Slowest relaxation of a stirred mixture of 4 species

N particles react by
A + B ⇌ A + C, k = 3 forward, 9 back
A + D ⇌ 2B, k = 3 forward, 1 back
A + D ⇌ 2C, k = 1 forward, 3 back
2B ⇌ 2C, k = 1 forward, 9 back
B + D ⇌ C + D, k = 2 forward, 6 back
at rates k·nn′/N, or k·n(n − 1)/N for like reactants. Bound the master equation's least nonzero decay rate Δ, over all compositions, as N → ∞.

All bounds are rounded outwards (lower ones down, upper ones up). The percentage width comes from the printed bounds.

Write dp/dt = −Hp/N. Detailed balance holds at A:B:C:D = 3:3:1:1, so H is similar to a sum of positive terms hᵢⱼ, one for each pair of particles. It conserves n(B) + n(C) + 2n(D). Two particles: H = [[3,−9], [−3,9]] on AB,AC; H = [[4,−2,−6], [−3,4,−18], [−1,−2,24]] on AD,BB,CC; H = [[2,−6], [−2,6]] on BD,CD; and H = 0 on any other pair. So a pair term has norm at most 25.798.

Upper bounds. The fractions obey a′ = −4ad + b² + 3c², b′ = −3ab + 9ac + 6ad − 4b² − 2bd + 18c² + 6cd, c′ = 3ab − 9ac + 2ad + 2b² + 2bd − 24c² − 6cd, d′ = −4ad + b² + 3c². Near an equilibrium, linear observables are eigenfunctions up to an error of order 1/√N, so each nonzero eigenvalue x of the linearized dynamics is at least Δ. Among the species present, its matrix is minus the Jacobian. For absent species it is instead minus the rate matrix of one such particle in that background, which counts as lost when a reaction leaves two of them. A search for equilibria with low x gave these examples. By composition A:B:C:D,
1:0:0:0 has [[0,0,0,0], [0,3,−9,0], [0,−3,9,0], [0,0,0,4]], x²(x − 4)(x − 12) = 0, so Δ ≤ 4.
0:0:0:1 has [[4,0,0,0], [0,2,−6,0], [0,−2,6,0], [0,0,0,0]], x²(x − 4)(x − 8) = 0, so Δ ≤ 4.
3:6:2:4 has [[16,−12,−12,12], [−24,65,−123,−18], [−8,−41,147,−6], [16,−12,−12,12]]/15, x²(15x − 52)(15x − 188) = 0, so Δ ≤ 52/15.
3:3:1:1 has [[4,−6,−6,12], [−6,35,−69,−18], [−2,−23,81,−6], [4,−6,−6,12]]/8, x²(2x − 7)(x − 13) = 0, so Δ ≤ 7/2.

Lower bounds. H² sums products of pair terms that coincide (≥ 0), share one particle (T) or are disjoint (R ≥ 0). If T + tR ≥ κH for n particles and some fixed t, averaging over the n-subsets of N particles gives T + tR(n − 3)/(N − 3) ≥ κH(N − 2)/(n − 2). For large N the left side is at most H², so Δ ≥ κ/(n − 2). For n = 3, κ is the least generalized eigenvalue away from the zero mode. On the classes of connected states on which H acts:
AAB,AAC: H = [[6,−18], [−6,18]], T = [[72,−216], [−72,216]], κ = 12
AAD,ABB,ABC,ACC: H = [[8,−2,0,−6], [−6,10,−9,−18], [0,−6,12,−18], [−2,−2,−3,42]], T = [[32,−20,36,−132], [−60,72,−36,−252], [72,−24,108,−648], [−44,−28,−108,1032]], 8κ³ − 263κ² + 1536κ − 180 = 0, κ = 0.1196
ABD,ACD,BBB,BBC,BCC,CCC: H = [[9,−15,−6,0,−6,0], [−5,19,0,−2,0,−18], [−3,0,12,0,−18,0], [0,−3,0,4,0,−54], [−1,0,−6,0,24,0], [0,−1,0,−2,0,72]], T = [[100,−264,−78,30,42,270], [−88,276,30,−6,30,−1134], [−39,45,96,0,−144,0], [15,−9,0,72,0,−2592], [7,15,−48,0,72,0], [5,−63,0,−96,0,3456]], κ(5κ⁴ − 328κ³ + 4208κ² + 2768κ − 132000) = 0, κ = −4.947
ADD,BBD,BCD,CCD: H = [[8,−2,0,−6], [−6,8,−6,−18], [0,−4,8,−12], [−2,−2,−2,36]], T = [[32,−16,24,−96], [−48,46,−12,−198], [48,−8,48,−360], [−32,−22,−60,654]], 7κ³ − 174κ² + 776κ + 120 = 0, κ = −0.1496
BDD,CDD: H = [[4,−12], [−4,12]], T = [[32,−96], [−32,96]], κ = 8
That proves nothing.
For n = 4, t = 1, κ is the least generalized eigenvalue away from the zero mode. On the classes of connected states on which H acts:
AAAB,AAAC: H = [[9,−27], [−9,27]], T + R = [[216,−648], [−216,648]], κ = 24
AAAD,AABB,AABC,AACC: H = [[12,−2,0,−6], [−9,16,−18,−18], [0,−12,24,−36], [−3,−2,−6,60]], T + R = [[96,−40,72,−264], [−180,324,−396,−180], [216,−264,720,−2376], [−132,−20,−396,2820]], 11κ³ − 826κ² + 15264κ − 62352 = 0, κ = 5.721
AABD,AACD,ABBB,ABBC,ABCC,ACCC: H = [[16,−24,−6,0,−6,0], [−8,32,0,−2,0,−18], [−6,0,21,−9,−18,0], [0,−6,−9,19,−18,−54], [−2,0,−6,−6,45,−27], [0,−2,0,−2,−3,99]], T + R = [[352,−888,−174,138,−126,594], [−296,944,66,−62,138,−1854], [−174,198,384,−144,−504,972], [138,−186,−144,432,−612,−4320], [−42,138,−168,−204,1464,−3240], [22,−206,36,−160,−360,7848]], κ = 3.565
the 9 states connected to AADD: κ = −1.008
ABDD,ACDD,BBBD,BBCD,BCCD,CCCD: H = [[15,−21,−6,0,−6,0], [−7,29,0,−2,0,−18], [−6,0,18,−6,−18,0], [0,−6,−6,14,−12,−54], [−2,0,−6,−4,38,−18], [0,−2,0,−2,−2,90]], T + R = [[296,−720,−150,102,−78,486], [−240,776,54,−46,102,−1638], [−150,162,282,−72,−414,648], [102,−138,−72,262,−312,−3834], [−26,102,−138,−104,918,−1944], [18,−182,24,−142,−216,6282]], κ = 3.046
ADDD,BBDD,BCDD,CCDD: H = [[12,−2,0,−6], [−9,12,−12,−18], [0,−8,16,−24], [−3,−2,−4,48]], T + R = [[96,−32,48,−192], [−144,172,−168,−252], [144,−112,320,−1200], [−96,−28,−200,1644]], 9κ³ − 500κ² + 7040κ − 24608 = 0, κ = 5.300
BDDD,CDDD: H = [[6,−18], [−6,18]], T + R = [[96,−288], [−96,288]], κ = 16
That proves nothing.

Lower bounds on Δ as n grows. Knabe's version uses only the n-particle gap ε and the pair term's norm, and the other columns are κ/(n − 2):
n | largest matrix | gap ε of H ≥ | Knabe (ε − 25.798)/(n − 2) | t = 0 | t = 1 | t = 100 | seconds
3 | 6 | 2.429 | none | fails (≈ −4.9) | fails (≈ −4.9) | fails (≈ −4.9) | 0.02
4 | 9 | 6.643 | none | fails (≈ −2.3) | fails (≈ −0.50) | 2.07 | 0.04
5 | 12 | 12.32 | none | fails (≈ −0.94) | 1.58 | 3.32 | 0.06
7 | 20 | 22.01 | none | 0.675 | 2.89 | 3.395 | 0.1
10 | 36 | 32.53 | 0.8415 | 1.61 | 3.15 | 3.423 | 0.2
15 | 72 | 49.89 | 1.85 | 2.14 | 3.28 | 3.439 | 0.4
25 | 182 | 84.56 | 2.55 | 2.51 | 3.368 | 3.450 | 2

So 3.450 ≤ Δ ≤ 52/15, a width of 0.48% of the upper bound. A worst state (uncertified) at n = 25, t = 100 has mean composition 23:41:13:23%, against 20:40:13:27% for the best equilibrium above.